Pairing of 6 active protons in the orbits above ¹³²Sn: quasi-spin bounds

Above a frozen core, the model keeps five levels (g7/2, d5/2, d3/2, h11/2, s1/2) at ε = 0, 1, 2.4, 2.8, 3 MeV, with room for Ω = 4, 3, 2, 6, 1 time-reversed pairs. All 6 protons are paired (seniority 0). With p_j pairs in level j, and S₊ = Σ S_j₊ creating a pair in any state,
H = 2 p₂ + 4.8 p₃ + 5.6 p₄ + 6 p₅ − G S₊S₋, G = 0.3 MeV.
Bound the lowest energy E in this sector.

Bounds are rounded outwards (lower ones down, upper ones up), and the terms that go into them to the safe side. Gaps come from the printed numbers, unless stated otherwise.

The levels are quasi-spins 2, 3/2, 1, 3, 1/2, with S_j₊S_j₋ = p_j(Ω_j − p_j + 1). The Fermi sea p = (3, 0, 0, 0, 0) gives E ≤ 0 − 0.3·(3·2) = −1.8. The total quasi-spin is ≤ 8, so its Casimir gives S₊S₋ ≤ 3·14 = 42 and E ≥ 0 − 0.3·42 = −12.6. The state φ that attains 42 fills each level to 3/16, and has energy (3/16)·55.2 − 12.6 ≤ −2.25.

Schur complement. The state φ draws 3 of 16 places without replacement, so its energy variance is (3·13/15)·[282.24/16 − (55.2/16)²] ≤ 14.918. Orthogonal to φ the quasi-spin is ≤ 7, so S₊S₋ ≤ 2·13 and H ≥ 0 − 0.3·26 = −7.8. The lower root of (−2.25 − E)(−7.8 − E) = 14.918 gives E ≥ −9.79.

Cauchy–Schwarz. With weights w = 0.3696, 0.2484, 0.0934, 0.2492, 0.0394 of sum 1, S₊S₋ ≤ Σ S_j₊S_j₋/w_j, so H ≥ Σ f_j(p_j) with convex f_j:
f₁ = −(0.3/0.3696) p(5 − p), increments −3.25, −1.62, 0, 1.62
f₂ = 2 p − (0.3/0.2484) p(4 − p), increments −1.62, 0.79, 3.21
f₃ = 4.8 p − (0.3/0.0934) p(3 − p), increments −1.62, 4.80
f₄ = 5.6 p − (0.3/0.2492) p(7 − p), increments −1.62, 0.78, 3.19, 5.60, 8.01, 10.42
f₅ = 6 p − (0.3/0.0394) p(2 − p), increments −1.61
The 3 smallest increments end at −1.62 (next: −1.62) and give p = (2, 0, 1, 0, 0), so E ≥ −4.871 + 0 − 1.624 + 0 + 0 ≥ −6.50.

Two-level pieces. Write H as a sum of four pieces, each with one step of the spectrum and a share of G, so that E is at least the sum of their minima. With q pairs above level k, a piece is tridiagonal in q, for two quasi-spins that Perron–Frobenius makes maximal.
k | piece | quasi-spins | q | lowest ≥
1 | 2 q − 0.129 S₊S₋ | 2, 6 | 0 to 3 | −2.144
2 | 2.8 q − 0.138 S₊S₋ | 7/2, 9/2 | 0 to 3 | −3.158
3 | 0.8 q − 0.03 S₊S₋ | 9/2, 7/2 | 0 to 3 | −0.795
4 | 0.4 q − 0.003 S₊S₋ | 15/2, 1/2 | 0 to 1 | −0.118
Piece 1 has diagonal (−0.774, −0.322, 0.646, 2.13) and off-diagonal −0.129·(√72, √132, √120). Shifted by 2.144, its pivots are 1.37, 0.947, 0.472, 0.039 > 0.
Piece 2 has diagonal (−2.07, −0.098, 2.426, 5.502) and off-diagonal −0.138·(√135, √192, √147). Shifted by 3.158, its pivots are 1.09, 0.697, 0.338, 0.38 > 0.
Piece 4 has diagonal (−0.117, 0.313) and off-diagonal −0.003·(√39). Shifted by 0.118, its pivots are 0.00100, 0.080 > 0.
Summing all four, E ≥ −6.22.

Barta. No off-diagonal element of H is positive, so E is at least the least local energy Hψ/ψ of any ψ > 0. With the amplitude Π x_j^p_j on each placement of the 3 pairs, Hψ/ψ = Σ 2ε_j p_j − G[3 + (Σ p_j/x_j)(Σ (Ω_j − p_j) x_j)]. For x = 1, 0.563, 0.349, 0.315, 0.3, the five lowest of the 29 fillings p and the highest are
(3, 0, 0, 0, 0): 0 − 0.3·(3 + 3·5.577) ≥ −5.920
(0, 0, 0, 2, 1): 17.2 − 0.3·(3 + 9.6826·7.647) ≥ −5.913
(0, 3, 0, 0, 0): 6 − 0.3·(3 + 5.3286·6.888) ≥ −5.912
(0, 0, 2, 0, 1): 15.6 − 0.3·(3 + 9.064·7.579) ≥ −5.909
(0, 0, 2, 1, 0): 15.2 − 0.3·(3 + 8.9053·7.564) ≥ −5.908
(2, 0, 0, 0, 1): 6 − 0.3·(3 + 5.3334·6.277) ≥ −4.944
So E ≥ −5.920.

The projected BCS state (S₁₊ + 0.56 S₂₊ + 0.33 S₃₊ + 0.29 S₄₊ + 0.27 S₅₊)³|0⟩/3! has a squared norm of about 20.3, the t³ coefficient of (1 + t)⁴ (1 + 0.3136 t)³ (1 + 0.1089 t)² (1 + 0.0841 t)⁶ (1 + 0.0729 t). It has ⟨p⟩ ≈ 1.88, 0.582, 0.147, 0.343, 0.0498 and, from unrounded values, Σ 2ε_j⟨p_j⟩ ≤ 4.08691 and ⟨S₊S₋⟩ ≥ 31.91613, so E ≤ 4.08691 − 0.3·31.91613 ≤ −5.4879. Barta's least and greatest local energies Hψ/ψ for a converged ψ > 0 (29 components, 10 ms) give −5.4943 ≤ E ≤ −5.4942, with ⟨p⟩ ≈ 1.88, 0.582, 0.142, 0.341, 0.0513. That upper bound is a gain of 3.6942 MeV on the sea, of which this projected state misses 0.17%.

The column G = 0.3 gives the gap from each lower bound above to −5.4942, as a share of that gain. The other two use their own gains, and retuned, unrounded bounds.
method | G = 0.075 | G = 0.3 | G = 1.2 | time
Casimir | 1858% | 192% | 28% | <1 ms
Schur | 2012% | 116% | 1.9% | <1 ms
Cauchy–Schwarz | 1.1% | 27% | 22% | 30 ms
two-level pieces | 143% | 20% | 0.72% | 40 ms
Barta | 74% | 12% | 0.39% | 10 ms